The total spin of the ground state of a Heisenberg magnet on a star with four arms

Site i has spin sᵢ and spin vector Sᵢ (ħ = 1). How large can the total spin of a ground state be, and how much does a larger spin cost?
  (a) H = S₁·S₂ + S₁·S₃ + S₁·S₄ + S₁·S₅, with spin 3/2 on site 1; 1 on sites 2, 3, 4 and 5
  (b) H = S₁·S₂ + S₁·S₃ + S₁·S₄ + S₁·S₅, with spin 3/2 on site 1; 1/2 on sites 2, 3, 4 and 5

(a) First take the state with
  S₂ + S₃ + S₄ + S₅ (spin 4) and S₁ coupled to spin 5/2 up, with scalar product −15/2 and ⟨S₁ᶻ⟩ = −15/14, ⟨S₂ᶻ⟩ = ⟨S₃ᶻ⟩ = ⟨S₄ᶻ⟩ = ⟨S₅ᶻ⟩ = 25/28
In a group of sites at its largest spin p, Sᵢ acts as sᵢ/p times the group's spin, and an inner bond gives sᵢsⱼ. The moments follow from a rule: if spins p and q are coupled to total spin S with Sᶻ = S, the first has the mean z component [S(S+1) + p(p+1) − q(q+1)]/(2S + 2). This gives ⟨H⟩ = −15/8 − 15/8 − 15/8 − 15/8 = −15/2 = −7.5.

Two groups of sites whose spins add up to p and q have, at total spin S, a scalar product of at least [S(S+1) − p(p+1) − q(q+1)]/2. When a block's field μ equals one of its allowed values of S, S(S+1)/2 − μS is least there. A multiplet of spin 7/2 or more has a member with Σᵢ Sᵢᶻ ≥ 7/2. On it, write H as the sum of the left sides in
  S₁·(S₂ + S₃ + S₄ + S₅) − (7/2)(S₁ + S₂ + S₃ + S₄ + S₅)ᶻ ≥ (63/4 − 15/4 − 20)/2 − 49/4 = −65/4
  (7/2)Σᵢ Sᵢᶻ ≥ 49/4
The shared terms add up: −1·(7/2) + 7/2 = 0 for S₁ᶻ, S₂ᶻ, S₃ᶻ, S₄ᶻ, S₅ᶻ. So its energy is at least −4.

Every ground state therefore has spin at most 5/2, and reaching spin 7/2 costs at least −4 + 15/2 = 7/2 = 3.5. Numerically (uncertified) the two energies are −7.500 and −4.000, so that is all of the true cost.

(b) First take the state with
  S₂ + S₃ + S₄ + S₅ (spin 2) and S₁ coupled to spin 1/2 up, with scalar product −9/2 and ⟨S₁ᶻ⟩ = −1/2, ⟨S₂ᶻ⟩ = ⟨S₃ᶻ⟩ = ⟨S₄ᶻ⟩ = ⟨S₅ᶻ⟩ = 1/4
This gives ⟨H⟩ = −9/8 − 9/8 − 9/8 − 9/8 = −9/2 = −4.5.

A multiplet of spin 3/2 or more has a member with Σᵢ Sᵢᶻ ≥ 3/2. On it, write H as the sum of the left sides in
  S₁·(S₂ + S₃ + S₄ + S₅) − (3/2)(S₁ + S₂ + S₃ + S₄ + S₅)ᶻ ≥ (15/4 − 15/4 − 6)/2 − 9/4 = −21/4
  (3/2)Σᵢ Sᵢᶻ ≥ 9/4
Here −1·(3/2) + 3/2 = 0 for S₁ᶻ, S₂ᶻ, S₃ᶻ, S₄ᶻ, S₅ᶻ. So its energy is at least −3.

Every ground state therefore has spin 1/2, and reaching spin 3/2 costs at least −3 + 9/2 = 3/2 = 1.5. Numerically the two energies are −4.500 and −3.000, so that is all of the true cost.